Two-electron density-matrix bounds for quintet Sc₂ at 4.5 Å, (6e, 12o)

The bond is stretched from 2.65 to 4.5 Å. H is the Coulomb Hamiltonian of 6 electrons in the 12 natural orbitals of a ⁵Ag CASSCF/def2-SVP solution, with 18 inner orbitals (5 ag, 2 b₂g, 2 b₃g, 5 b₁u, 2 b₂u, 2 b₃u) kept full. This finite model is defined by its integrals in double precision, and its lower bounds say nothing about the continuum.

Orbitals (D2h labels; main atomic weights; outer means beyond the valence shells):
1 (ag): σ; Sc 4s 98%
2 (b₁u): σ*; Sc 4s 97%
3 (au): δ*; Sc 3d 100%
4 (b₁g): δ; Sc 3d 100%
5 (ag), 6 (b₁u): outer Sc pσ
7 (b₂u), 8 (b₃u), 9 (b₂g), 10 (b₃g): outer Sc pπ
11 (ag): partly outer σ
12 (b₁u): σ*; Sc 3d 82%, non-valence 18%

The determinant Φ with occupations |211110000000⟩ and unpaired spins up lies at −1519.2075 hartree. E is H's lowest quintet eigenvalue, in millihartree (mEh) from there, and −E will be called the correlation energy. How closely does each positivity condition bound E, and what does it forbid?

Energy bounds are rounded outwards (lower ones down, upper ones up). The gaps and percentages that follow come from the printed numbers, and are rounded down where marked ≥.

⟨H⟩ is linear in the one- and two-electron density matrices (the moments), so its minimum under conditions that every state obeys is a lower bound, here certified in interval arithmetic. The minimizing moments are called the optimum. With annihilators a, occupations n = a†a and their total N, ⟨B†B⟩ ≥ 0 for any linear combination B of monomials aa (D), a†a† (Q) or a†a (G). For aaa (T1) or a†aa (T2), the three-electron terms cancel in ⟨B†B + BB†⟩ ≥ 0. With S_z = S = 2, the sum rules are ⟨X(N↑ − 5)⟩ = ⟨X(N↓ − 1)⟩ = ⟨XS₊⟩ = 0 for X = 1 or a†a. They fix 10 ↑↑, 5 ↑↓ and 0 ↓↓ electron pairs, and 21, 77 and 55 hole pairs. The 2,082 distinct moments fill blocks of these sizes.
operators | Ag | B₁g | B₂g | B₃g | Au | B₁u | B₂u | B₃u
D, Q, ΔS_z = 0 | 24 | 16 | 16 | 16 | 16 | 24 | 16 | 16
D, Q, ΔS_z = ±1 | 6 | 8 | 8 | 8 | 8 | 12 | 8 | 8
G, ΔS_z = 0 | 48 | 32 | 32 | 32 | 32 | 48 | 32 | 32
G, ΔS_z = ±1 | 24 | 16 | 16 | 16 | 16 | 24 | 16 | 16
T1, ΔS_z = ±1/2 | 102 | 98 | 98 | 98 | 98 | 102 | 98 | 98
T1, ΔS_z = ±3/2 | 23 | 29 | 29 | 29 | 29 | 23 | 29 | 29
T2, ΔS_z = ±1/2 | 342 | 306 | 306 | 306 | 306 | 342 | 306 | 306
T2, ΔS_z = ±3/2 | 102 | 98 | 98 | 98 | 98 | 102 | 98 | 98

H couples Φ by V = 45 mEh to a function with occupations |121101000000⟩ that lies Δ = 166 above it, so those two alone reach about Δ/2 − √(V² + Δ²/4) = −11. Full CI (1,084 ⁵Ag functions) gives a state Ψ with the leading weights |211110000000⟩ 0.860, |121101000000⟩ 0.055, |111110000010⟩ 0.016, |101110011000⟩ 0.0092, |101110100100⟩ 0.0092, |011110200000⟩ 0.0056 and occupations 1.834, 1.031, 0.996, 0.996, 0.937, 0.082, 0.027, 0.027, 0.022, 0.022, 0.020, 0.005. Ψ proves E ≤ −42.4562 and is numerically exact, so a lower bound's gap to that is its own slack. Among cheaper upper bounds, CISD (101 functions) gives −40.2, CISDT (456 functions) gives −42.422 and CISDTQ (898 functions) gives −42.4559, with excitations counted by orbital occupations.

In the ladder, Pauli caps each spin orbital at one electron. An eigenvalue is the least value of a condition's mean square over B with coefficients of norm 1, and the last column has those below −10⁻⁵ of the next two conditions, at each optimum.
conditions | E ≥ | gap | gap over −E | seconds | eigenvalues
D | −1693 | 1650.5438 | 3888% | 2.7 | Q −2.0, G −8.2
D+Pauli | −1161 | 1118.5438 | 2635% | 2.8 | Q −1.0, G −3.3
DQ | −742 | 699.5438 | 1648% | 2.9 | G −1.8, T1 −0.43
DG | −44.51 | 2.0538 | 4.8% | 3.8 | Q −0.0017, T1 −0.0041
DQG | −44.51 | 2.0538 | 4.8% | 4.0 | T1 −0.0044, T2 −0.0093
DQG+T1 | −44.146 | 1.6898 | 4.0% | 7.6 | T2 −0.0067
DQG+T2 | −42.4870 | 0.0308 | 0.073% | 68 | –
DQG+T1+T2 | −42.4869 | 0.0307 | 0.072% | 75 | –

D alone lets orbital 3 [δ*] hold 3.00 electrons, and Pauli closes 32% of the D gap.

The D+Pauli optimum violates Q, for example on orbitals 2 [σ*] and 3 [δ*]. For B = a†₂↑a†₃↑, B†B = (1−n₂↑)(1−n₃↑) = 1 − n₂↑ − n₃↑ + n₂↑n₃↑ has the rounded mean 0.000 in Ψ, but −0.959 in that optimum. In all, Q closes 37% of the D+Pauli gap. Imposing this inequality alone gains next to nothing. All of Q on these 2 orbitals gains next to nothing.

The DQ optimum violates G, for example on orbitals 3 [δ*] and 4 [δ]. For B = a†₃↑a₄↑, B†B = (1−n₃↑)n₄↑ = n₄↑ − n₃↑n₄↑ has the mean 0.004 in Ψ, but −1.571 in that optimum. In all, G closes 99.7% of the DQ gap. Imposing this inequality alone gives E ≥ −734, or 1.1% of the gain from G. All of G on these 2 orbitals gives E ≥ −730, or 1.7% of that gain.

Q adds next to nothing to DG.

The DQG optimum violates T1, for example on orbitals 1 [σ], 4 [δ], 5, 6 [outer Sc pσ] and 12 [σ*]. Take B₁ = a₆↑a₄↑a₁↑, B₂ = a₆↑a₅↑a₄↑ and B₃ = a₁₂↑a₅↑a₄↑ (braces are anticommutators).
rounded mean of | Ψ | DQG
{B₁†, B₁} = n₁↑n₄↑n₆↑ + (1−n₁↑)(1−n₄↑)(1−n₆↑) = 1 − n₁↑ − n₄↑ − n₆↑ + n₁↑n₄↑ + n₁↑n₆↑ + n₄↑n₆↑ | 0.0660 | 0.0630
{B₂†, B₂} = n₄↑n₅↑n₆↑ + (1−n₄↑)(1−n₅↑)(1−n₆↑) | 0.0097 | 0.0081
{B₃†, B₃} = n₄↑n₅↑n₁₂↑ + (1−n₄↑)(1−n₅↑)(1−n₁₂↑) | 0.0035 | 0.0017
{B₁†, B₂} = −[n₄↑n₆↑ − (1−n₄↑)(1−n₆↑)]a†₁↑a₅↑ = (1 − n₄↑ − n₆↑)a†₁↑a₅↑ | 0.0107 | 0.0106
{B₁†, B₃} = −[n₄↑ + (1−n₄↑)]a†₁↑a†₆↑a₁₂↑a₅↑ = −a†₁↑a†₆↑a₁₂↑a₅↑ | 0.0104 | 0.0108
{B₂†, B₃} = [n₄↑n₅↑ − (1−n₄↑)(1−n₅↑)]a†₆↑a₁₂↑ = −(1 − n₄↑ − n₅↑)a†₆↑a₁₂↑ | −0.0012 | −0.0021
For B = B₁ − 2B₂ − 4B₃, the last column gives ⟨B†B + BB†⟩ = 0.0630 + 4×0.0081 + 16×0.0017 − 4×0.0106 − 8×0.0108 − 16×0.0021 = −0.0398, against 0.0156 in Ψ. In all, T1 closes 18% of the DQG gap. Imposing this 3×3 block alone gains next to nothing. All of T1 on these 5 orbitals gains next to nothing.

The DQG optimum violates T2, for example on orbitals 5 [outer Sc pσ] and 7, 8, 9, 10 [outer Sc pπ]. Take B₁ = a†₈↓a₁₀↑a₅↑ and B₂ = a†₇↓a₉↑a₅↑.
rounded mean of | Ψ | DQG
{B₁†, B₁} = n₅↑(1−n₈↓)n₁₀↑ + (1−n₅↑)n₈↓(1−n₁₀↑) = n₈↓ − n₅↑n₈↓ + n₅↑n₁₀↑ − n₈↓n₁₀↑ | 0.0097 | 0.0040
{B₂†, B₂} = n₅↑(1−n₇↓)n₉↑ + (1−n₅↑)n₇↓(1−n₉↑) | 0.0097 | 0.0040
{B₁†, B₂} = −[n₅↑ + (1−n₅↑)]a†₇↓a†₁₀↑a₉↑a₈↓ = −a†₇↓a†₁₀↑a₉↑a₈↓ | −0.0058 | −0.0069
In the last column the cross term's size exceeds the Cauchy–Schwarz limit √(0.0040×0.0040) = 0.0040. For B = B₁ + B₂, ⟨B†B + BB†⟩ = 0.0040 + 0.0040 − 2×0.0069 = −0.0058, against 0.0078 in Ψ. In all, T2 closes 99% of the DQG gap. Imposing this 2×2 block alone gives E ≥ −44.49, or 1.0% of the gain from T2. All of T2 on these 5 orbitals gives E ≥ −44.434, or 3.8% of that gain.

The DQG+T1 optimum violates T2, for example on orbitals 1 [σ], 2 [σ*], 5 [outer Sc pσ] and 11 [partly outer σ]. Take B₁ = a†₅↓a₅↑a₁↑, B₂ = a†₂↓a₂↑a₁↑ and B₃ = a†₁↓a₁₁↑a₁↑.
rounded mean of | Ψ | DQG+T1
{B₁†, B₁} = n₁↑n₅↑(1−n₅↓) + (1−n₁↑)(1−n₅↑)n₅↓ = n₅↓ + n₁↑n₅↑ − n₁↑n₅↓ − n₅↑n₅↓ | 0.8946 | 0.8897
{B₂†, B₂} = n₁↑n₂↑(1−n₂↓) + (1−n₁↑)(1−n₂↑)n₂↓ | 0.8852 | 0.8799
{B₃†, B₃} = n₁↑(1−n₁↓)n₁₁↑ + (1−n₁↑)n₁↓(1−n₁₁↑) | 0.0094 | 0.0069
{B₁†, B₂} = [n₁↑ + (1−n₁↑)]a†₂↓a†₅↑a₅↓a₂↑ = a†₂↓a†₅↑a₅↓a₂↑ | 0.0041 | 0.0044
{B₁†, B₃} = −[n₁↑ + (1−n₁↑)]a†₁↓a†₅↑a₁₁↑a₅↓ = −a†₁↓a†₅↑a₁₁↑a₅↓ | 0.0641 | 0.0678
{B₂†, B₃} = −[n₁↑ + (1−n₁↑)]a†₁↓a†₂↑a₁₁↑a₂↓ = −a†₁↓a†₂↑a₁₁↑a₂↓ | 0.0550 | 0.0556
For B = B₁ + B₂ − 12B₃, the last column gives ⟨B†B + BB†⟩ = 0.8897 + 0.8799 + 144×0.0069 + 2×0.0044 − 24×0.0678 − 24×0.0556 = −0.1896, against 0.2832 in Ψ. In all, T2 closes 98% of the DQG+T1 gap. Imposing this 3×3 block alone gives E ≥ −44.139, or 0.4% of the gain from T2. All of T2 on these 4 orbitals gives E ≥ −44.136, or 0.6% of that gain.

The optima's moments, here and above, are uncertified. In this selection, n with no arrow counts both spins, and S is an orbital's spin.
rounded mean of | Ψ | DQG+T1+T2 | DQG+T1 | DQG | DQ
n₁ | 1.834 | 1.834 | 1.822 | 1.821 | 0.493
n₂ | 1.031 | 1.031 | 1.031 | 1.032 | 0.499
n₃ | 0.996 | 0.996 | 0.994 | 0.992 | 1.001
n₄ | 0.996 | 0.996 | 0.994 | 0.993 | 0.999
n₅ | 0.937 | 0.937 | 0.928 | 0.929 | 0.402
n₆ | 0.082 | 0.082 | 0.082 | 0.082 | 0.238
n₇, n₈ | 0.027 | 0.028 | 0.034 | 0.034 | 0.434
n₉, n₁₀ | 0.022 | 0.022 | 0.026 | 0.026 | 0.434
n₁₁ | 0.020 | 0.020 | 0.021 | 0.022 | 0.300
n₁₂ | 0.005 | 0.006 | 0.009 | 0.011 | 0.331
a†₇↑a†₇↓a₁↓a₁↑ | −0.069 | −0.069 | −0.076 | −0.077 | −0.009
a†₆↑a†₆↓a₁↓a₁↑ | −0.057 | −0.057 | −0.060 | −0.059 | 0.015
a†₉↑a†₉↓a₁↓a₁↑ | −0.043 | −0.043 | −0.039 | −0.040 | 0.005
S₃·S₄ | 0.248 | 0.248 | 0.246 | 0.246 | 0.578
S₃·S₅ | 0.228 | 0.228 | 0.224 | 0.225 | −0.014

So −42.4869 ≤ E ≤ −42.4562. CISD provably holds at least 40.2/44.51 ≥ 90.3% of the correlation energy by DQG, and 40.2/42.4869 ≥ 94.6% by DQG+T1+T2.